A sum of squares for two coupled anharmonic coordinates

(a) A particle in two dimensions has H = −∇² + V with V = 9x²y² + 9x² + 4y² (ħ²/2m = 1). E₀ is its lowest energy. Enclose E₀ between a sum of squares and a Gaussian.
(b) As in (a), with V = 9x²y² + 9x² + 9y².

Bounds are rounded outwards (lower ones down, upper ones up). Gaps and percentages come from the rounded numbers as printed.

(a) For any real vector field W, H = ΣAᵢ†Aᵢ + U with Aᵢ = ∂ᵢ + Wᵢ and U = V + div W − |W|². So E₀ ≥ min U.

W = (2x, 2y) has div W = 4 and |W|² = 4x² + 4y², so
  U = 9x²y² + 5x² + 4
and E₀ ≥ 4.

W = (3x, 2y) has div W = 5 and |W|² = 9x² + 4y², so
  U = 9x²y² + 5
and E₀ ≥ 5.

Upper bound. Let ψ² be Gaussian with variances (α, β) and mean 0, so that its kinetic energy is 1/(4α) + 1/(4β). Here ⟨V⟩ = 9αβ + 9α + 4β. With α = 3/20 and β = 1/5, E₀ ≤ (5/3 + 5/4) + (27/100 + 27/20 + 4/5) = 1601/300 < 5.337.

So 5.000 ≤ E₀ ≤ 5.337, a gap of 6.3% of the zero-point energy. Numerically (uncertified) E₀ ≈ 5.3162. On the same scale the lower bounds 4.000 and 5.000 miss it by 25% and 5.9%, and the upper by 0.39%.

(b) W = (3x, 3y) has div W = 6 and |W|² = 9x² + 9y², so
  U = 9x²y² + 6
and E₀ ≥ 6.

Upper bound. Here ⟨V⟩ = 9αβ + 9α + 9β. With α = 1/6 and β = 1/6, E₀ ≤ (3/2 + 3/2) + (1/4 + 3/2 + 3/2) = 25/4 = 6.25.

So 6.000 ≤ E₀ ≤ 6.250, a gap of 4.0% of the zero-point energy. Numerically (uncertified) E₀ ≈ 6.2255. On the same scale the lower bound misses it by 3.6%, and the upper by 0.39%.